A sum of squares for free fermions on a star with six arms

The c are fermion operators, and n = c†c. There are N particles. Enclose the lowest eigenvalue E₀ of
  (a) H = −n₁ − (2c†₁c₂ + 2c†₁c₃ + 2c†₁c₄ + 2c†₁c₅ + 2c†₁c₆ + 2c†₁c₇ + h.c.); N = 3
  (b) H = 2n₁ − (c†₁c₂ + c†₁c₃ + c†₁c₄ + c†₁c₅ + c†₁c₆ + c†₁c₇ + h.c.); N = 2

Bounds are rounded outwards (lower ones down, upper ones up). Unless stated otherwise, percentages come from the rounded numbers as printed.

(a) The aim is to write the energy as a constant plus squares A†A, whose means cannot be negative. H is unchanged by complex conjugation and the site permutations (2 3 4 5 6 7) and (2 3). Average the ground state over the group that these generate, and write ≃ between operators that then have equal means. Then H ≃ −n₁ − 24c†₁c₂. Take
  A₁ = 9c₁ − 4c₂ − 4c₃ − 4c₄ − 4c₅ − 4c₆ − 4c₇
    A₁†A₁ = 81n₁ + 16n₂ + 16n₃ + 16n₄ + 16n₅ + 16n₆ + 16n₇ − (36c†₁c₂ + 36c†₁c₃ + 36c†₁c₄ + 36c†₁c₅ + 36c†₁c₆ + 36c†₁c₇ − 16c†₂c₃ − 16c†₂c₄ − 16c†₂c₅ − 16c†₂c₆ − 16c†₂c₇ − 16c†₃c₄ − 16c†₃c₅ − 16c†₃c₆ − 16c†₃c₇ − 16c†₄c₅ − 16c†₄c₆ − 16c†₄c₇ − 16c†₅c₆ − 16c†₅c₇ − 16c†₆c₇ + h.c.) ≃ 81n₁ + 96n₂ − 432c†₁c₂ + 480c†₂c₃
  A₂ = 11c†₁ + 4c†₂ + 4c†₃ + 4c†₄ + 4c†₅ + 4c†₆ + 4c†₇
    A₂†A₂ = 217 − 121n₁ − 16n₂ − 16n₃ − 16n₄ − 16n₅ − 16n₆ − 16n₇ − (44c†₁c₂ + 44c†₁c₃ + 44c†₁c₄ + 44c†₁c₅ + 44c†₁c₆ + 44c†₁c₇ + 16c†₂c₃ + 16c†₂c₄ + 16c†₂c₅ + 16c†₂c₆ + 16c†₂c₇ + 16c†₃c₄ + 16c†₃c₅ + 16c†₃c₆ + 16c†₃c₇ + 16c†₄c₅ + 16c†₄c₆ + 16c†₄c₇ + 16c†₅c₆ + 16c†₅c₇ + 16c†₆c₇ + h.c.) ≃ 217 − 121n₁ − 96n₂ − 528c†₁c₂ − 480c†₂c₃
Let W = A₁†A₁ + A₂†A₂, and compare it with the energy term by term:
operator | coefficient in W | in 40H
c†₁c₂ | −432 − 528 = −960 | −960
n₁ | 81 − 121 = −40 | −40
n₂ | 96 − 96 = 0 | 0
c†₂c₃ | 480 − 480 = 0 | 0
1 | 217 | 0
So 40H ≃ W − 217. As ⟨W⟩ ≥ 0, E₀ ≥ −5.425.

For an upper bound, fill the orthogonal orbitals (0, 1, −2, −2, 1, −1, 3), (3, 1, 1, 1, 1, 1, 1) and (0, 2, 0, 0, 0, −1, −1). Then γᵢⱼ = ⟨c†ᵢcⱼ⟩ is the sum of vᵢvⱼ/|v|² over the orbitals v, so γ₁₁ = 3/5, γ₂₂ = 47/60, γ₃₃ = γ₄₄ = 4/15, γ₅₅ = 7/60, γ₆₆ = 17/60, γ₇₇ = 41/60, γ₁₂ = γ₁₃ = γ₁₄ = γ₁₅ = γ₁₆ = γ₁₇ = 1/5. This gives −24·(1/5) = −24/5 from the hopping and −3/5 from the site terms. So ⟨H⟩ = −27/5 = −5.4.

Hence −5.425 ≤ E₀ ≤ −5.4, a gap of 0.52% of the energy that the trial state gains by hopping (4.8). Numerically (uncertified) E₀ ≈ −5.4244, so the upper bound has 98% of the slack. Of the unrounded lower bound's slack in the ground state, in shares rounded to add up, the squares in turn hold 55%, 45%.

(b) Average as before. Then H ≃ 2n₁ − 12c†₁c₂. Take
  A₁ = 11c₁ − 3c₂ − 3c₃ − 3c₄ − 3c₅ − 3c₆ − 3c₇
    A₁†A₁ = 121n₁ + 9n₂ + 9n₃ + 9n₄ + 9n₅ + 9n₆ + 9n₇ − (33c†₁c₂ + 33c†₁c₃ + 33c†₁c₄ + 33c†₁c₅ + 33c†₁c₆ + 33c†₁c₇ − 9c†₂c₃ − 9c†₂c₄ − 9c†₂c₅ − 9c†₂c₆ − 9c†₂c₇ − 9c†₃c₄ − 9c†₃c₅ − 9c†₃c₆ − 9c†₃c₇ − 9c†₄c₅ − 9c†₄c₆ − 9c†₄c₇ − 9c†₅c₆ − 9c†₅c₇ − 9c†₆c₇ + h.c.) ≃ 121n₁ + 54n₂ − 396c†₁c₂ + 270c†₂c₃
  A₂ = 5c†₁ + 3c†₂ + 3c†₃ + 3c†₄ + 3c†₅ + 3c†₆ + 3c†₇
    A₂†A₂ = 79 − 25n₁ − 9n₂ − 9n₃ − 9n₄ − 9n₅ − 9n₆ − 9n₇ − (15c†₁c₂ + 15c†₁c₃ + 15c†₁c₄ + 15c†₁c₅ + 15c†₁c₆ + 15c†₁c₇ + 9c†₂c₃ + 9c†₂c₄ + 9c†₂c₅ + 9c†₂c₆ + 9c†₂c₇ + 9c†₃c₄ + 9c†₃c₅ + 9c†₃c₆ + 9c†₃c₇ + 9c†₄c₅ + 9c†₄c₆ + 9c†₄c₇ + 9c†₅c₆ + 9c†₅c₇ + 9c†₆c₇ + h.c.) ≃ 79 − 25n₁ − 54n₂ − 180c†₁c₂ − 270c†₂c₃
Let W = A₁†A₁ + A₂†A₂:
operator | in W | in 48H
c†₁c₂ | −396 − 180 = −576 | −576
n₁ | 121 − 25 = 96 | 96
n₂ | 54 − 54 = 0 | 0
c†₂c₃ | 270 − 270 = 0 | 0
1 | 79 | 0
So 48H ≃ W − 79. Thus E₀ ≥ −79/48 ≥ −1.6459.

For an upper bound, fill the orthogonal orbitals (3, 2, 2, 2, 2, 2, 1) and (0, 2, −2, −2, 1, −1, 4). Then γ₁₁ = 3/10, γ₂₂ = γ₃₃ = γ₄₄ = 4/15, γ₅₅ = γ₆₆ = 1/6, γ₇₇ = 17/30, γ₁₂ = γ₁₃ = γ₁₄ = γ₁₅ = γ₁₆ = 1/5, γ₁₇ = 1/10. This gives −10·(1/5) − 2·(1/10) = −11/5 from the hopping and 2·(3/10) = 3/5 from the site terms. So ⟨H⟩ = −8/5 = −1.6.

Hence −1.6459 ≤ E₀ ≤ −1.6, a gap of 2.1% of the energy that the trial state gains by hopping (2.2). Numerically E₀ ≈ −1.6458, so the upper bound has over 99% of the slack. The squares hold 31%, 69%.